A particle in a polyiamond of 42 triangles

·· ·· ·· ·· ▲A ▼B ▲C ▼D ▲E ·· ··
·· ·· ▼F ▲G ▼H ▲I ▼J ▲K ▼L ▲M ··
·· ▼N ▲O ▼P ▲Q ▼R ▲S ▼T ▲U ▼V ··
·· ▲W ▼X ▲Y ▼Z ▲a ▼b ▲c ▼d ▲e ▼f
▲g ▼h ▲i ▼j ▲k ▼l ▲m ▼n ▲o ▼p ··

These equilateral triangles of side 1 are joined along their common edges. Bound the lowest eigenvalue λ₁ of the continuum −∇² with hard walls. Then enclose the next levels.

Bounds are rounded outwards (lower ones down, upper ones up), and the tabulated levels μ are rounded down. Gaps and ratios come from the printed bounds.

The area is 21√3/2, so Faber–Krahn gives λ₁ ≥ 0.9990. Along the three lattice directions, chord lengths ℓ are at most (5, 5, 5) in R, S, T and b; (5, 5, 4) in H, I, J, K, P, Q, U, Z, a, c, d, l and n; (5, 4, 4) in G and m. Each chord costs at least π²/ℓ², |∇ψ|² is 2/3 of the three squared derivatives' sum, and no triangle, listed or not, has a smaller Σ1/ℓ² than the first, so λ₁ ≥ (2π²/3)(1/25 + 1/25 + 1/25) ≥ 0.7895.

Crouzeix–Raviart functions are linear on each triangle and match only at edge midpoints. Their lowest level μ obeys μu = 16u − 4s, where s sums u over the other edges of an edge's two triangles. By Collatz–Wielandt, the largest s/u for any positive u on the 53 inner edges bounds μ from below:

edge | u | s | s/u ≤
AB | 15 | 33 + 23 = 56 | 3.734
AH | 33 | 15 + 46 + 60 = 121 | 3.667
BC | 23 | 15 + 22 + 46 = 83 | 3.609
CD | 22 | 23 + 46 + 12 = 81 | 3.682
CJ | 46 | 23 + 22 + 66 + 60 = 171 | 3.718
DE | 12 | 22 + 22 = 44 | 3.667
EL | 22 | 12 + 46 + 23 = 81 | 3.682
FG | 27 | 46 + 52 = 98 | 3.630
GH | 46 | 33 + 27 + 52 + 60 = 172 | 3.740
GP | 52 | 27 + 46 + 50 + 71 = 194 | 3.731
HI | 60 | 33 + 46 + 66 + 80 = 225 | 3.750
IJ | 66 | 46 + 60 + 80 + 60 = 246 | 3.728
IR | 80 | 60 + 66 + 85 + 88 = 299 | 3.738
JK | 60 | 46 + 66 + 46 + 67 = 225 | 3.750
KL | 46 | 22 + 60 + 67 + 23 = 172 | 3.740
KT | 67 | 60 + 46 + 81 + 63 = 250 | 3.732
LM | 23 | 22 + 46 + 16 = 84 | 3.653
MV | 16 | 23 + 35 = 58 | 3.625
NO | 24 | 50 + 40 = 90 | 3.750
OP | 50 | 52 + 24 + 40 + 71 = 187 | 3.740
OX | 40 | 24 + 50 + 27 + 47 = 148 | 3.700
PQ | 71 | 52 + 50 + 85 + 79 = 266 | 3.747
QR | 85 | 80 + 71 + 79 + 88 = 318 | 3.742
QZ | 79 | 71 + 85 + 65 + 74 = 295 | 3.735
RS | 88 | 80 + 85 + 81 + 84 = 330 | 3.750
ST | 81 | 67 + 88 + 84 + 63 = 302 | 3.729
Sb | 84 | 88 + 81 + 76 + 70 = 315 | 3.750
TU | 63 | 67 + 81 + 35 + 51 = 234 | 3.715
UV | 35 | 16 + 63 + 51 = 130 | 3.715
Ud | 51 | 63 + 35 + 55 + 37 = 190 | 3.726
WX | 27 | 40 + 12 + 47 = 99 | 3.667
Wh | 12 | 27 + 7 + 11 = 45 | 3.750
XY | 47 | 40 + 27 + 65 + 43 = 175 | 3.724
YZ | 65 | 79 + 47 + 43 + 74 = 243 | 3.739
Yj | 43 | 47 + 65 + 22 + 26 = 160 | 3.721
Za | 74 | 79 + 65 + 76 + 57 = 277 | 3.744
ab | 76 | 84 + 74 + 57 + 70 = 285 | 3.750
al | 57 | 74 + 76 + 31 + 31 = 212 | 3.720
bc | 70 | 84 + 76 + 55 + 47 = 262 | 3.743
cd | 55 | 51 + 70 + 47 + 37 = 205 | 3.728
cn | 47 | 70 + 55 + 27 + 23 = 175 | 3.724
de | 37 | 51 + 55 + 15 + 17 = 138 | 3.730
ef | 15 | 37 + 17 = 54 | 3.600
ep | 17 | 37 + 15 + 11 = 63 | 3.706
gh | 7 | 12 + 11 = 23 | 3.286
hi | 11 | 12 + 7 + 22 = 41 | 3.728
ij | 22 | 43 + 11 + 26 = 80 | 3.637
jk | 26 | 43 + 22 + 31 = 96 | 3.693
kl | 31 | 57 + 26 + 31 = 114 | 3.678
lm | 31 | 57 + 31 + 27 = 115 | 3.710
mn | 27 | 47 + 31 + 23 = 101 | 3.741
no | 23 | 47 + 27 + 11 = 85 | 3.696
op | 11 | 17 + 23 = 40 | 3.637

So μ ≥ 16 − 4×15/4 = 1, from HI, JK, NO, RS, Sb, Wh and ab. Liu's bound 1/λ₁ ≤ 1/μ + (0.1893h)² allows for what such functions miss on triangles of side h. With h = 1 it gives λ₁ ≥ 0.9654. From above, take a continuous piecewise linear ψ with these values on the lattice with h = 1/2, where dots lie on the wall:

                     ·   ·   ·   ·   ·
                   ·   4   5   5   3   ·
         ·   ·   ·   6   9  10   9   5   ·
           ·   3   8  13  15  14  10   5   ·
     ·   ·   ·   9  14  18  18  15  10   4   ·
       ·   3   8  14  19  20  18  14   7   ·
         ·   7  12  17  20  19  16  10   ·   ·   ·
       ·   4   9  14  17  17  16  12   6   2   ·
     ·   2   6   9  12  13  12  10   7   3   ·
   ·   1   2   4   6   7   7   6   5   3   ·
 ·   ·   ·   ·   ·   ·   ·   ·   ·   ·   ·

With Σψ² = 7922 and Σψψ′ = 21987 over neighbouring pairs, λ₁ ≤ 32(23766 − 21987)/(23766 + 21987) ≤ 1.245. On finer meshes, the same two methods give:

h | edges | μ | lower | upper | gap/upper | time
1/2 | 232 | 1.1377 | 1.126 | 1.234 | 8.8% | 20 ms
1/4 | 968 | 1.162 | 1.158 | 1.198 | 3.3% | 30 ms
1/8 | 3952 | 1.171 | 1.170 | 1.185 | 1.3% | 70 ms
1/16 | 15968 | 1.1751 | 1.1749 | 1.1806 | 0.48% | 1.3 s (also bounding λ₂ to λ₉)

The finest mesh also proves λ₂ ≥ ρ = 2.68. For a normalized trial state u of energy Λ < ρ and a field σ with div σ = −Λu, let η² = ∫|σ − ∇u|². Lehmann–Goerisch gives 1/λ₁ ≤ 1/Λ + ρη²/(Λ²(ρ − Λ)).

degree | triangles | η² | lower | upper Λ | gap/upper | time
2 | 168 | 0.0102 | 1.166 | 1.185 | 1.6% | 10 ms
4 | 168 | 0.0026 | 1.1747 | 1.1794 | 0.40% | 20 ms
2 | 256, graded | 0.0014 | 1.1764 | 1.17897 | 0.22% | 10 ms
4 | 344, graded | 1.214×10⁻⁵ | 1.177730 | 1.17775265 | 0.0019% | 40 ms

With λ₇ ≥ 7.16 and six trial states of degree 4, the matrix form of the same bound gives:

level | Liu, h = 1/16 | lower | upper | upper over λ₁'s
2 | 2.688 | 2.69216 | 2.69220 | 2.29
3 | 3.064 | 3.07478 | 3.07493 | 2.61
4 | 4.658 | 4.66575 | 4.66583 | 3.96
5 | 5.554 | 5.56863 | 5.56897 | 4.73
6 | 5.644 | 5.66150 | 5.66205 | 4.81